The dipole moment μ_z of the 1,4-naphthoquinone radical anion from energy bounds alone

The 1,4-naphthoquinone radical anion, C₁₀H₆O₂⁻, has the SMILES O=C1C=CC(=O)c2ccccc12 when neutral, whose order numbers its heavy atoms. It is held planar, with these (y, z) in Å and their images under y → −y: O1 (2.75, 1.25), C2 (1.48, 1.24), C3 (0.69, 2.45), C7 (−0.71, −0.02), C8 (−1.40, −1.25), C9 (−0.71, −2.45). Hydrogens lie on the outer bisectors, with C–H = 1.09 Å. Ĥ is the Coulomb Hamiltonian of 7 of its 13 valence π electrons (76 electrons in all are frozen) in 8 orbitals: π₄² π₅² π₆² π₇¹ of Hartree–Fock (ROHF) in 6-31G, and the lowest 4 of the 5 virtual π combinations closest to the STO-3G space. Its rounded integrals define a finite-basis problem, not the continuum one. Energies are in mEh, with totals counted from E(ROHF) = −531.712 Eh. The spin-averaged Fock levels are π₄ −213, π₅ −206 (31% each on C11 and C8), π₆ −197 (22% each on C12 and C7), π₇ 66 (17% each on O1 and O6), π₈ 336 (27% each on C11 and C8), π₉ 354 (19% each on C12 and C7), π₁₀ 454 (24% each on C2 and C5) and π₁₁ 518 (16% each on C3 and C4). Percentages are uncertified weights of orbitals on atoms and, below, of vectors in excitations i → a of the ROHF determinant (only the largest are listed).

ψ is the lowest of 1176 ²A₂ states (in C₂v), and A is the dipole moment μ_z, Σqz over all charges q, about the centre of nuclear charge (in D). Operators are projected on these states. Enclose ⟨A⟩ in ψ from the concavity of the lowest energy of Ĥ + λA, using a sharp floor under the second level and these trial states, found anew at each λ in fixed orbitals: configuration interaction truncated by excitation rank. Bounds are rounded outwards. Widths are taken from the printed bounds; other table entries, intermediate steps and diagnostics use unrounded values.

As exceptions, the worked example's bounds on ⟨A⟩, its δ, each λ* and ratios quoted in the text come from the printed numbers. The Ritz bound U is rounded up, and Temple's L down.

Shell by shell, ROHF gives −3.406 (frozen electrons) − 2×6.835 (π₄) + 2×6.785 (π₅) + 2×2.343 (π₆) − 5.338 (π₇) ≈ −4.16. A's spectrum lies between A₋ = −54 and A₊ = 52. With ψ as a trial state, the lowest ²A₂ level of Ĥ + λ(A + 4.2) obeys E₀(λ) ≤ E₀(0) + λ(⟨A⟩ + 4.2). So ⟨A⟩ is enclosed by a Ritz bound U ≥ E₀(0) and Temple's L = E − σ²/(β − E) ≤ E₀(±λ), where E and σ are a trial state's mean energy and spread. β is the second level (at λ = 0, 48% π₅ → π₇) rounded down, and is proved by an untimed Cholesky factorization after lifting the lowest state. λ is in mEh per D.

CISD (140 functions) has U = −48.9. At λ = 10, L = −62.74 − 68.526²/(68 + 62.74) ≈ −98.7, so ⟨A⟩ ≥ −4.2 + (−98.7 + 48.9)/10 ≈ −10. At λ = −10, L = −70.28 − 70.837²/(88 + 70.28) ≈ −102.0, so ⟨A⟩ ≤ −4.2 + (−48.9 + 102.0)/10 ≈ 2.
λ | E | σ | β | L | ⟨A⟩
−50 | −665.8 | 165 | −639 | −1680.6 | ≤ 29
−20 | −133.3 | 93.7 | −18 | −209.4 | ≤ 4
−10 | −70.3 | 70.8 | 88 | −102.0 | ≤ 2
−5 | −55.1 | 62.9 | 127 | −76.9 | ≤ 2
−2 | −50.4 | 60.4 | 144 | −69.2 | ≤ 6
0 | −49.0 | 59.9 | 148 | −67.3 | –
2 | −49.0 | 60.3 | 139 | −68.4 | ≥ −14
5 | −51.5 | 62.4 | 116 | −74.8 | ≥ −10
10 | −62.7 | 68.5 | 68 | −98.7 | ≥ −10
20 | −116.2 | 83.6 | −57 | −234.2 | ≥ −14
50 | −651.9 | 149 | −521 | −820.4 | ≥ −20

Summed over excited states, the uncertified curvature −E₀″(0) is χ = 2×3.41²/208 (51% π₇ → π₉) + 2×2.53²/321 (50% π₆ → π₈) + 2×2.20²/365 (41% π₅ → π₉) + 2×5.21²/389 (41% π₅ → π₉) + … ≈ 0.368. If the uncertainty δ = U − L(0) = 18.4 and χ stayed constant, ±λ would give a width of 2δ/λ + χλ, which is least, 7.4, at λ* = √(36.8/0.368) ≈ 10. At the two best λ, though, E − L is 36 and 32. Of the actual 12, rounding aside, about 58% comes from the errors of L, 37% from curvature and the rest from the error of U.

For each trial space, trying round λ in a range set by λ*, the excitation gap and A's spread, and with the width in units of 0.325, the distance from ROHF's −4.159 to the uncertified true −3.834:
trial | dimension | ms each | δ | λ* | best λ tried | lower | upper | width
ROHF | 1 | <0.1 | 260 | 38 | ±10 | A₋ | 49 | 320
CIS | 16 | 0.2 | 220 | 35 | 10, −20 | −37 | 21 | 180
CISD | 140 | 0.8 | 18 | 10 | ±10 | −10 | 2 | 37
CISDT | 492 | 9 | 8.9 | 7.0 | ±5 | −6.7 | −0.9 | 18
CISDTQ | 919 | 56 | 0.37 | 1.4 | 2, −1 | −4.4 | −3.2 | 3.7
CISDTQ5 | 1132 | 110 | 0.068 | 0.61 | ±0.5 | −4.07 | −3.60 | 1.4

From CISD to CISDTQ5, δ shrinks 260-fold and the width 26-fold. The ROHF value, −4.159, is first excluded by CISDTQ5, and that proves that correlation in this space raises ⟨A⟩ by 0.08 to 0.56 D. ⟨A⟩ is negative, as CISDT is the first to prove. Of the uncertified shift, 0.325, changes of occupation (chiefly π₄ −0.035, π₅ −0.045, π₆ −0.043, π₈ +0.046 and π₉ +0.041) supply 0.089. The other 0.236 is off-diagonal, A_pq times the density matrix, with its largest terms from π₇–π₉ (2×4.32×0.0168 ≈ 0.15), π₅–π₇ (2×2.06×0.0124 ≈ 0.051) and π₈–π₁₀ (2×5.22×0.00353 ≈ 0.037).